Bounds on ground-state correlations in the Hubbard model on the zigzag ladder at n = 1

Spin-½ electrons move on an infinite one-dimensional lattice. The bonds are of two types:
  α (first neighbours): j–(j+1), with t = 1
  β (second neighbours): j–(j+2), with t = −1
Each site has four bonds.

  H = −Σ_bonds t T_ij + Σ_sites U d_i,

with T_ij = Σ_σ (c†_iσ c_jσ + h.c.), n_i = n_i↑ + n_i↓ and d_i = n_i↑ n_i↓. Here U = 1. There is n = 1 electron per site, and e is the ground-state energy per site. What can be proved about ⟨d_0⟩ and ⟨T_02⟩ and about other local means, in any ground state averaged over the translations and point symmetries of H?

Bounds and proved ranges are rounded outwards (lower ends down, upper ends up), and a tiny safety margin can shift even round values. Percentages and ratios come from the printed numbers.

Averaging also over spin rotations changes none of the means bounded here. The state's expectation values (moments) have the given density, and obey four more kinds of constraint. Minimizing and maximizing a mean over all symmetric moments that do so is a semidefinite program, whose dual certifies the range.

Positivity: ⟨O†O⟩ ≥ 0 for every O on one bond, and for all linear combinations of the following. Operators are taken from windows: those of radius 0 to 2, counted in bonds, around the site 0 hold 1, 5 and 9 sites. The largest supplies c_i; b_i. That of radius 1 supplies S_i; {n_i, n_i²}; c_i c_i; c†_i c_j; c_i c_j; ñ_i c_j; S_i c_j; c†_i c_j c_j; S_i S_j; S_i c_l; ñ_i c_l. Here a pair i, j is a bond; l is two bonds from i; ñ_i = n_i − 1; b_iσ = (2n_i,−σ − 1)c_iσ; S is the spin. Adjoints and all spin components are included. Positivity is also imposed for all O on the sites 0 1 2 3. These involve 729 moments and give e ≥ −1.4160.

Energy: a ground state lies below every trial state. Uncorrelated sites, filled at random so as to minimize just the on-site terms, have energy 0. A Hartree–Fock state with no appreciable local spins and about equal densities on all sites gives e ≤ −1.3415. Matrix-product states of bond dimension 16, 40 and 100 give e ≤ −1.2820, −1.3270 and −1.3451. So the moments' energy is held below −1.3451.

Stationarity: ⟨[H, O]⟩ = 0 for every number-conserving O. A search among O of low degree gave twelve independent equations with no new moments. Examples follow. We write P_ij = c†_i↑ c†_i↓ c_j↓ c_j↑ + h.c., X_ij = Σ_σ (c†_iσ c_jσ + h.c.) n_i,−σ, Y_ij = Σ_σ (c†_iσ c_jσ + h.c.)(n_i,−σ − n_j,−σ)², S_ij = ½ c†_i σ c_j + h.c. (σ being the Pauli matrices) and R_kij = c†_k↑ c†_k↓ (c_i↓ c_j↑ + c_j↓ c_i↑) + h.c.
O = Σ_σ n_i,−σ c†_iσ c_jσ − h.c., with i = 4, j = 2, gives after merging equivalent terms
  −4⟨d_2⟩ + ⟨X_23⟩ + ⟨n_2 n_4⟩ − 4⟨S_2·S_4⟩ − 2⟨P_24⟩ + 0.5⟨Y_24⟩ + ⟨X_14⟩ − ⟨X_04⟩ − 0.5⟨n_2 T_34⟩ + 2⟨S_2·S_34⟩ + ⟨R_234⟩ − 0.5⟨n_4 T_25⟩ + 2⟨S_4·S_25⟩ + ⟨R_425⟩ + 0.5⟨n_4 T_26⟩ − 2⟨S_4·S_26⟩ − ⟨R_426⟩ = 0.
Without stationarity, the moments found at the lowest and highest ⟨d_0⟩ make it 0.84 and −0.68.
O = Σ_σ n_i,−σ c†_iσ c_jσ − h.c., with i = 3, j = 2, gives after merging equivalent terms
  4⟨d_2⟩ − ⟨n_2 n_3⟩ + 4⟨S_2·S_3⟩ + 2⟨P_23⟩ − ⟨X_23⟩ + 0.5⟨Y_23⟩ + ⟨X_13⟩ − ⟨X_03⟩ + 0.5⟨n_1 T_23⟩ − 0.5⟨n_2 T_13⟩ − 2⟨S_1·S_23⟩ + 2⟨S_2·S_13⟩ − ⟨R_123⟩ + ⟨R_213⟩ + 0.5⟨n_3 T_25⟩ − 2⟨S_3·S_25⟩ − ⟨R_325⟩ = 0.
Without stationarity, the moments found at the lowest and highest ⟨d_0⟩ make it −0.39 and 0.37.

Stability: the state is a ground state of H − μN for some chemical potential μ, so ⟨O†[H − μN, O]⟩ ≥ 0. This is imposed for linear combinations of one-site operators from the window of radius 1. Since μ is unknown, they have to conserve N. For Hermitian O it is the sum rule ⟨[O, [H, O]]⟩ ≥ 0:
  O = d_0 gives 2⟨X_01⟩ − 2⟨X_02⟩ ≥ 0;
  O = n_0 gives 2⟨T_01⟩ − 2⟨T_02⟩ ≥ 0.

The table has the proved ranges as constraints are added, and then as some are weakened again.
constraints | ⟨d_0⟩ | ⟨T_02⟩ | seconds
single bonds and energy | 0.014 to 0.473 | −2.000 to 0.421 | <0.1
positivity and energy | 0.147 to 0.286 | −1.278 to −0.616 | 7
+ stationarity | 0.178 to 0.268 | −1.273 to −0.617 | 7
+ stability | 0.178 to 0.268 | −1.273 to −0.617 | 6
no energy ceiling | 0.000 to 0.501 | −1.323 to 0.342 | 4
no energy ceiling and no stability | 0.000 to 0.501 | −1.323 to 1.323 | 4
For ⟨d_0⟩, stationarity narrows the range by 35%. With no ceiling it is 5.6 times as wide. For ⟨T_02⟩, stationarity narrows the range hardly at all. With no ceiling it is 2.5 times as wide, and there stability cuts 37% of the range.

With all constraints, the proved ranges are these, beside uncertified values.
mean | bonds apart | proved range | best trial state | mean field
⟨d_0⟩ | 0 | 0.178 to 0.268 | 0.223 | 0.250
⟨T_02⟩ | 1 | −1.273 to −0.617 | −0.931 | −0.955
⟨T_01⟩ | 1 | 0.291 to 0.943 | 0.637 | 0.637
⟨T_04⟩ | 2 | −0.193 to 0.465 | 0.002 | 0.00001
⟨T_03⟩ | 2 | −0.717 to −0.207 | −0.513 | −0.531
⟨S_0·S_1⟩ | 1 | −0.142 to 0.032 | −0.039 | −0.038
⟨S_0·S_2⟩ | 1 | −0.247 to −0.003 | −0.097 | −0.085
⟨S_0·S_3⟩ | 2 | −0.179 to 0.071 | −0.031 | −0.026
⟨S_0·S_4⟩ | 2 | −0.230 to 0.112 | 0.005 | 0.000
⟨n_0 n_2⟩ | 1 | 0.731 to 1.040 | 0.904 | 0.886
⟨n_0 n_1⟩ | 1 | 0.836 to 1.079 | 0.950 | 0.949
⟨n_0 n_3⟩ | 2 | 0.785 to 1.150 | 0.970 | 0.965
⟨n_0 n_4⟩ | 2 | 0.741 to 1.242 | 0.997 | 1.000
⟨P_01⟩ | 1 | −0.062 to 0.146 | 0.042 | 0.051
⟨P_02⟩ | 1 | −0.028 to 0.242 | 0.091 | 0.114
⟨P_04⟩ | 2 | −0.311 to 0.316 | −0.003 | 0.000

The sign of the spin correlation is antiferromagnetic for ⟨S_0·S_2⟩, and left open for ⟨S_0·S_1⟩, ⟨S_0·S_3⟩ and ⟨S_0·S_4⟩. The ranges exclude none of the mean-field values. The energy itself is known to 5.3% of the 1.3451 gained over the uncorrelated sites: −1.4160 ≤ e ≤ −1.3451.